Matching powers in a factorization for a sextic single well

(a) A particle on the line has H = −d²/dx² + V with V = x⁶/4 + x⁴/2 + 3x³ + x²/4 + 3x (ħ²/2m = 1). E₀ is its lowest energy. Choose the factorization so as to cancel as much of V as possible. Does it give E₀ exactly?
(b) As in (a), with V = x⁶/4 + x⁴ + 3x³ + x² + 6x.
(c) As in (a), with V = x⁶/4 + 3x⁴ + 3x³ + 9x² + 18x.

Bounds are rounded outwards (lower ones down, upper ones up). Gaps and percentages come from the rounded numbers as printed.

(a) For real W(x), integrating ‖ψ′ + Wψ‖² by parts gives H = A†A + U, with A = d/dx + W and U = V + W′ − W². As A†A ≥ 0, E₀ ≥ inf U, and a number lies under U if the difference can be written with no negative term. Take W = ax³ + bx² + kx + s, and cancel the coefficients in U of
  x⁶: 1/4 − a² = 0, take a = 1/2
  x⁵: −2ab = −b = 0, so b = 0
  x⁴: −2ak − b² + 1/2 = 1/2 − k = 0, so k = 1/2
  x³: −2as − 2bk + 3 = 3 − s = 0, so s = 3

With W = x³/2 + x/2 + 3,
  W′ = 3x²/2 + 1/2 and W² = x⁶/4 + x⁴/2 + 3x³ + x²/4 + 3x + 9
  U = 3x²/2 − 17/2
  U + 17/2 = 3x²/2 ≥ 0
so E₀ ≥ −17/2 = −8.5, though not with equality, as U isn't constant.

It pays to cancel less. For W = x³/2 + 5/3,
  W′ = 3x²/2 and W² = x⁶/4 + 5x³/3 + 25/9
  U = x⁴/2 + 4x³/3 + 7x²/4 + 3x − 25/9
  U + 16/3 = x⁴/2 + 4x³/3 + 7x²/4 + 3x + 23/9 = (x + 3/2)²[(1/2)(x − 1/6)² + 10/9] + 7/288 ≥ 0
so E₀ ≥ −16/3 > −5.34.

Upper bound. The mean energy of any trial state is at least E₀. Take ψ = φ = e^(−9(x + 3/2)²/4), so that ψ′/φ = −9x/2 − 27/4. Averaging over the normalized φ², x is Gaussian with mean −3/2 and variance 1/9, so ⟨x⟩ = −3/2, ⟨x²⟩ = 85/36, ⟨x³⟩ = −31/8, ⟨x⁴⟩ = 2851/432 and ⟨x⁶⟩ = 328127/15552. Then
  kinetic = ⟨81x²/4 + 243x/4 + 729/16⟩ = 765/16 − 729/8 + 729/16 = 9/4
  potential = ⟨x⁶/4 + x⁴/2 + 3x³ + x²/4 + 3x⟩ = 328127/62208 + 2851/864 − 93/8 + 85/144 − 9/2 = −432985/62208
and E₀ ≤ 9/4 − 432985/62208 < −4.71.

So −5.34 ≤ E₀ ≤ −4.71, a gap of 16% of the zero-point energy (4.05). Numerically (uncertified) E₀ ≈ −4.946. On the same scale the lower bounds −8.50 and −5.34 miss it by 88% and 9.7%, and the upper by 5.8%.

(b) Take W = ax³ + bx² + kx + s, and cancel the coefficients in U of
  x⁶: 1/4 − a² = 0, take a = 1/2
  x⁵: −2ab = −b = 0, so b = 0
  x⁴: −2ak − b² + 1 = 1 − k = 0, so k = 1
  x³: −2as − 2bk + 3 = 3 − s = 0, so s = 3

With W = x³/2 + x + 3,
  W′ = 3x²/2 + 1 and W² = x⁶/4 + x⁴ + 3x³ + x² + 6x + 9
  U = 3x²/2 − 8
  U + 8 = 3x²/2 ≥ 0
so E₀ ≥ −8, though not with equality, as U isn't constant.

It pays to cancel less. For W = 13/6 − 7x²/6,
  W′ = −7x/3 and W² = 49x⁴/36 − 91x²/18 + 169/36
  U = x⁶/4 − 13x⁴/36 + 3x³ + 109x²/18 + 11x/3 − 169/36
  U + 3379/576 = (x + 3/2)²[(1/4)x²(x − 3/2)² + (55/72)(x + 51/110)² + 259/15840] + (49/64)(x + 1)² ≥ 0
so E₀ ≥ −3379/576 > −5.87.

Upper bound. Take ψ = φ = e^(−2(x + 5/4)²), so that ψ′/φ = −4x − 5. Averaging over the normalized φ², x is Gaussian with mean −5/4 and variance 1/8, so ⟨x⟩ = −5/4, ⟨x²⟩ = 27/16, ⟨x³⟩ = −155/64, ⟨x⁴⟩ = 937/256 and ⟨x⁶⟩ = 38995/4096. Then
  kinetic = ⟨16x² + 40x + 25⟩ = 27 − 50 + 25 = 2
  potential = ⟨x⁶/4 + x⁴ + 3x³ + x² + 6x⟩ = 38995/16384 + 937/256 − 465/64 + 27/16 − 15/2 = −115309/16384
and E₀ ≤ 2 − 115309/16384 < −5.03.

So −5.87 ≤ E₀ ≤ −5.03, a gap of 22% of the zero-point energy (3.82). Numerically (uncertified) E₀ ≈ −5.179. On the same scale the lower bounds −8.00 and −5.87 miss it by 74% and 18%, and the upper by 3.9%.

(c) Take W = ax³ + bx² + kx + s, and cancel the coefficients in U of
  x⁶: 1/4 − a² = 0, take a = 1/2
  x⁵: −2ab = −b = 0, so b = 0
  x⁴: −2ak − b² + 3 = 3 − k = 0, so k = 3
  x³: −2as − 2bk + 3 = 3 − s = 0, so s = 3

With W = x³/2 + 3x + 3,
  W′ = 3x²/2 + 3 and W² = x⁶/4 + 3x⁴ + 3x³ + 9x² + 18x + 9
  U = 3x²/2 − 6
  U + 6 = 3x²/2 ≥ 0
so E₀ ≥ −6, though not with equality, as U isn't constant.

Upper bound. Take ψ = (1 + 7x/16)φ with φ = e^(−7(x + 1)²/4), so that ψ′/φ = −49x²/32 − 161x/32 − 49/16. Averaging over the normalized φ², x is Gaussian with mean −1 and variance 1/7, so ⟨x⟩ = −1, ⟨x²⟩ = 8/7, ⟨x³⟩ = −10/7, ⟨x⁴⟩ = 94/49, ⟨x⁵⟩ = −134/49, ⟨x⁶⟩ = 1408/343, ⟨x⁷⟩ = −316/49 and ⟨x⁸⟩ = 3620/343. Then
  norm = ⟨49x²/256 + 7x/8 + 1⟩ = 7/32 − 7/8 + 1 = 11/32
  kinetic = ⟨2401x⁴/1024 + 7889x³/512 + 35525x²/1024 + 7889x/256 + 2401/256⟩ = 2303/512 − 5635/256 + 5075/128 − 7889/256 + 2401/256 = 357/512
  potential = ⟨49x⁸/1024 + 7x⁷/32 + 211x⁶/256 + 819x⁵/256 + 1881x⁴/256 + 1833x³/128 + 99x²/4 + 18x⟩ = 905/1792 − 79/56 + 2321/686 − 7839/896 + 88407/6272 − 9165/448 + 198/7 − 18 = −206135/87808
and E₀ ≤ (357/512 − 206135/87808)/(11/32) < −4.80.

So −6.00 ≤ E₀ ≤ −4.80, a gap of 29% of the zero-point energy (4.18). Numerically (uncertified) E₀ ≈ −4.823. On the same scale the lower bound misses it by 28%, and the upper by 0.55%.